A lower bound from overlapping impurity models for tropone in the Hubbard model

The molecule is C₇H₆O, with the SMILES O=C1C=CC=CC=C1. Its eight heavy atoms, numbered in that order, have one π orbital each, and the eight bonds are 1–2–…–8 and 2–8. The Hamiltonian is H = −t Σ hᵢⱼ + Σ εᵢnᵢ + U Σ nᵢ↑nᵢ↓, where hᵢⱼ = Σσ (c†ᵢσ cⱼσ + h.c.) hops along a bond. Here t = 1 and U = 2, so energies are in units of t. The site energy εᵢ is −1 on oxygen 1, and 0 elsewhere.

We bound E₀, the lowest energy of this finite lattice model with eight π electrons, by writing H as small impurity models plus free electrons.

Bounds are rounded outwards (lower ones down, upper ones up). Gaps and their percentages come from the printed numbers.

The Hückel levels are −2.199, −1.618, −1.247, −0.714, 0.445, 0.618, 1.802 and 1.912, so eight free electrons close a shell below a gap of 1.159. The best determinant found gives −7.323 and a Lanczos vector of spin 0 over 4900 determinants gives E₀ ≤ −7.844. The difference, 0.521, serves as the correlation energy.

Let P be the spin-summed density matrix of free electrons at a temperature τ. For τ = 0.3, the best of seven tried for single atoms, the chemical potential is −0.18 and the occupations, each rounded from its full value, are over 1.99, 1.98, 1.95, 1.71, 0.22, 0.13 and under 0.01 (×2). In P, atom i is tied to just one other orbital, its bath fᵢ ∝ Σ Pᵢⱼcⱼ over j ≠ i. Since 2n↑n↓ = (n − 1)² + (n − 1), we take from H, for each atom, the two-orbital piece (nᵢ − 1)² − vΣσ(c†ᵢσfᵢσ + h.c.) + a(nᵢ − 1) + b(Σσ f†ᵢσfᵢσ − 1), with fᵢ normalized. What remains has no interaction, and the lowest energies of all the parts add up to a lower bound, although the fᵢ overlap. A piece's lowest energy is taken over all electron numbers. Below, fᵢ is row i of 100P, rounded and without its smallest entries, for the first of the equivalent atoms; v, a and b are tuned; and the slack is the piece's mean in the symmetry-averaged trial state less its bound.

atoms | fᵢ ∝ | v | a | b | energy ≥ | slack
1 | 55c₂ − 14c₄ − 14c₇ − 11c₃ − 11c₈ + 7c₅ + 7c₆ | 0.34 | −0.74 | 0.12 | −0.4750 | 0.037
2 | 55c₁ + 52c₃ + 52c₈ − 14c₅ − 14c₆ + 10c₄ + 10c₇ | 0.54 | −0.2 | −0.48 | −0.7037 | 0.059
3, 8 | 66c₄ + 52c₂ − 20c₆ − 14c₇ + 13c₈ − 11c₁ + 8c₅ | 0.3 | −0.12 | −0.2 | −0.2820 | 0.081
4, 7 | 66c₃ + 60c₅ − 17c₇ − 14c₁ − 14c₈ + 10c₂ + 9c₆ | 0.46 | −0.22 | −0.39 | −0.5520 | 0.046
5, 6 | 63c₆ + 60c₄ − 20c₈ − 14c₂ + 9c₇ + 8c₃ + 7c₁ | 0.37 | −0.14 | −0.28 | −0.3962 | 0.063

The 8 pieces add up to at least −3.6391. H's one-body matrix less theirs has eigenvalues e = −0.652, −0.175, 0.198, 0.199, 0.202, 0.205, 1.490 and 1.532, and the remainder is Σ e(n − 1) over those orbitals, plus Σεᵢ + (U/2)(8 − 8) = −1. With 8 electrons Σ e(n − 1) is at least −3.859, so E₀ ≥ −1 − 3.859 − 3.6391 = −8.4981. The 8 pieces' slacks add up to 0.476, which is 73% of the 0.6541 between this and the upper bound. The pieces take so much hopping that the gap at the Fermi level shrinks from 1.159 to almost nothing in the remainder.

With P unrounded, τ sets how far the baths reach. A piece can also be a bond with its baths (orthogonalized to it and each other), any one-body terms and tuned shares of U. Each bound is found and verified in about 0.1 s for atoms and 0.5 s for bonds, and gaps are shares of the correlation energy.

τ | neighbours' share of Σ Pᵢⱼ², i ≠ j | E₀ ≥ from 8 atoms | gap | E₀ ≥ from 8 bonds | gap
0.1 | 83% | −8.580 | 141% | −8.133 | 55%
0.2 | 86% | −8.533 | 132% | −8.136 | 56%
0.3 | 90% | −8.488 | 124% | −8.119 | 53%
0.5 | 95% | −8.505 | 127% | −8.076 | 45%
0.7 | 98% | −8.598 | 145% | −8.054 | 40%
1 | 99% | −8.718 | 168% | −8.061 | 42%
2 | 99.9% | −8.818 | 187% | −8.105 | 50%

At τ = 0.7, the 9 connected triples with their baths (up to six orbitals, 15 s) give E₀ ≥ −7.926, a gap of 16%. Without baths, the bounds and gaps are −10.893 (585%) for atoms, −9.834 (382%) for bonds, −8.815 (186%) for triples and −8.138 (56%) for connected sets of four. At best, −7.926 ≤ E₀ ≤ −7.844. At other U, the best of those temperatures give:

U | best determinant | E₀ ≤ | τ | E₀ ≥ from atoms | gap | τ | E₀ ≥ from bonds | gap
0.5 | −10.4819 | −10.5113 | 0.1 | −10.5636 | 178% | 0.1 | −10.5276 | 55%
1 | −9.419 | −9.540 | 0.2 | −9.738 | 164% | 0.1 | −9.609 | 57%
4 | −4.432 | −5.551 | 1 | −6.806 | 112% | 1 | −5.922 | 33%
8 | −2.741 | −3.574 | 2 | −4.675 | 132% | 2 | −3.872 | 36%